The monomer–dimer gas on a two-dimensional net with coordination 2 and 5

The infinite net has sites A, B and C in each cell (r₁,r₂). The bonds are A–C, A–C(0,−1), B–B(0,1), B–C, B–C(−1,0), B–C(0,−1) and their translates, where a bare letter means cell 0. Dimers cover bonds, no two sharing a site, with activity z = 1/4. Bound the pressure p = lim (ln Z)/N per site.

Bounds are rounded outwards (lower ones down, upper ones up). Gaps and percentages come from the printed numbers.

By Heilmann–Lieb the matching polynomial's roots are real, with squares x ≤ 4(5 − 1) = 16. So p is the mean of g(x) = ½ ln(1 + (1/4)x), whose derivatives alternate in sign. By Godsil, ⟨xᵏ⟩ counts closed walks of length 2k on the tree of self-avoiding paths.

From A, the paths of 1, 2, … steps number 2, 8, 26, 98, 294, and the closed walks of 2, 4, … steps 2, 2² + 2×4 = 12, 2³ + 2×2×8 + 2×4² + 26 = 98, then 940 and 9880.
From B, the paths of 1, 2, … steps number 5, 20, 58, 188, 572, and the closed walks of 2, 4, … steps 5, 5² + 5×4 = 45, 5³ + 2×5×20 + 5×4² + 58 = 463, then 5079 and 57949.
From C, the paths of 1, 2, … steps number 5, 14, 54, 162, 514, and the closed walks of 2, 4, … steps 5, 5² + 2×1 + 3×4 = 39, 5³ + 2×5×14 + 2×1² + 3×4² + 54 = 369, then 3861 and 42823.
With one ring of 3 bonds per cell, the mean first departs from that on the tree of all non-reversing paths at k = 3: 312 − 6×1/3 = 310.

For k = 0, 1, …, the moments mₖ = ⟨xᵏ⟩ begin 1, 4, 32, 310, 9880/3, 36884, 427278, 15200960/3. The means of (16 − x)xᵏ begin 12, 32, 202, 5000/3, 47428/3, 162866.

A Gauss, Radau or Lobatto rule replaces the spectrum by a few weighted nodes with the same moments up to order K, fixing none, one or both ends of x's range as nodes. The others are the roots of a polynomial that is orthogonal under the weight which vanishes at those ends. The rule integrates a Hermite interpolant of g, whose remainder has one sign, so rules with a node at 0 give lower bounds and the others upper bounds.
K = 1: Lobatto gives (3/4) g(0) + (1/4) g(16), so p ≥ 0.201.
   Gauss gives g(4), so p ≤ 0.347.
K = 2: Radau gives (1/2) g(0) + (1/2) g(8), so p ≥ 0.274.
   Radau gives (9/10) g(8/3) + (1/10) g(16) ≈ 0.2299 + 0.0805, so p ≤ 0.311.
K = 3: Lobatto gives (175/404) g(0) + 0.5233 g(101/16) + (27/620) g(16) ≈ 0 + 0.2478 + 0.0350, so p ≥ 0.2828.
   Gauss, from the roots of 8x² − 91x + 108, gives 0.69435 g((91 − 5√193)/16) + 0.30565 g((91 + 5√193)/16) ≈ 0.1007 + 0.1918, so p ≤ 0.2925.
K = 4: Radau, from the roots of 162x² − 2440x + 6965, gives 0.3430 g(0) + 0.4564365 g(3.826800) + 0.2005628 g(11.23493) ≈ 0 + 0.1531936 + 0.1341060, so p ≥ 0.2872.
   Radau, from the roots of 1050x² − 10152x + 9397, gives 0.62987 g(1.0368) + 0.3495 g(8.632) + 0.02064 g(16) ≈ 0.07259 + 0.20095 + 0.01661, so p ≤ 0.2902.
K = 5: Lobatto, from the roots of 28191x² − 380772x + 935342, gives 0.316327 g(0) + 0.436642 g(3.22780) + 0.238054 g(10.2791) + 0.00897726 g(16) ≈ 0 + 0.12917 + 0.15146 + 0.00722, so p ≥ 0.28785.
   Gauss, from the roots of 7167x³ − 129864x² + 557438x − 295874, gives 0.51211 g(0.61623) + 0.338415 g(5.65323) + 0.1494719 g(11.85025) ≈ 0.036689 + 0.149072 + 0.102903, so p ≤ 0.28867.
K = 6: Radau, from the roots of 443811x³ − 9720642x² + 59806254x − 90504667, gives 0.27356 g(0) + 0.37310 g(2.2542) + 0.24015 g(7.364) + 0.11319 g(12.284) ≈ 0 + 0.08338 + 0.12538 + 0.07945, so p ≥ 0.28821.
   Radau, from the roots of 7100973x³ − 117785766x² + 447090642x − 195760901, gives 0.4743 g(0.5023) + 0.340577 g(4.91210) + 0.1809346 g(11.17286) + 0.0042034 g(16) ≈ 0.028053 + 0.136421 + 0.120612 + 0.003383, so p ≤ 0.28847.

Gaps are relative to the last row's midpoint, p ≈ 0.288, and some odd K are skipped.
K | p ≥ | p ≤ | gap/p
6 | 0.28821 | 0.28847 | 0.090%
7 | 0.288262 | 0.288340 | 0.027%
8 | 0.288297 | 0.288323 | 0.0090%
10 | 0.2883061 | 0.2883087 | 0.00090%
12 | 0.28830701 | 0.28830728 | 9.4×10⁻⁵%
These rules and 14 exact moments took 2 s. The Mayer series begins 1/2 − 1/2 + 155/192 − 1235/768 ≈ −0.8008, with growing terms from the second on. At K = 8, knowing only x ≤ 32 gives p ≤ 0.288331, and having no ceiling p ≤ 0.288340, which multiply the gap by 1.3 and 1.7.

The covered share of the sites is ρ = ⟨zx/(1 + zx)⟩. Its derivatives in x alternate too, and the rules without the top node are Padé approximants. These are the first few.
ρ ≤ 4z/(1 + 4z) = 0.5000
ρ ≥ 4z/(1 + 8z) ≥ 0.3333
ρ ≤ (32z + 108z²)/(8 + 91z + 108z²) ≤ 0.3934
ρ ≥ (648z + 4576z²)/(162 + 2440z + 6965z²) ≥ 0.3710
ρ ≤ (28668z + 290112z² + 295874z³)/(7167 + 129864z + 557438z² + 295874z³) ≤ 0.3784
K = 12 gives 0.3761370 ≤ ρ ≤ 0.3761405. The Bethe approximation, which ignores rings, gives p ≈ 0.28854, and that lies 0.081% of p above the upper bound.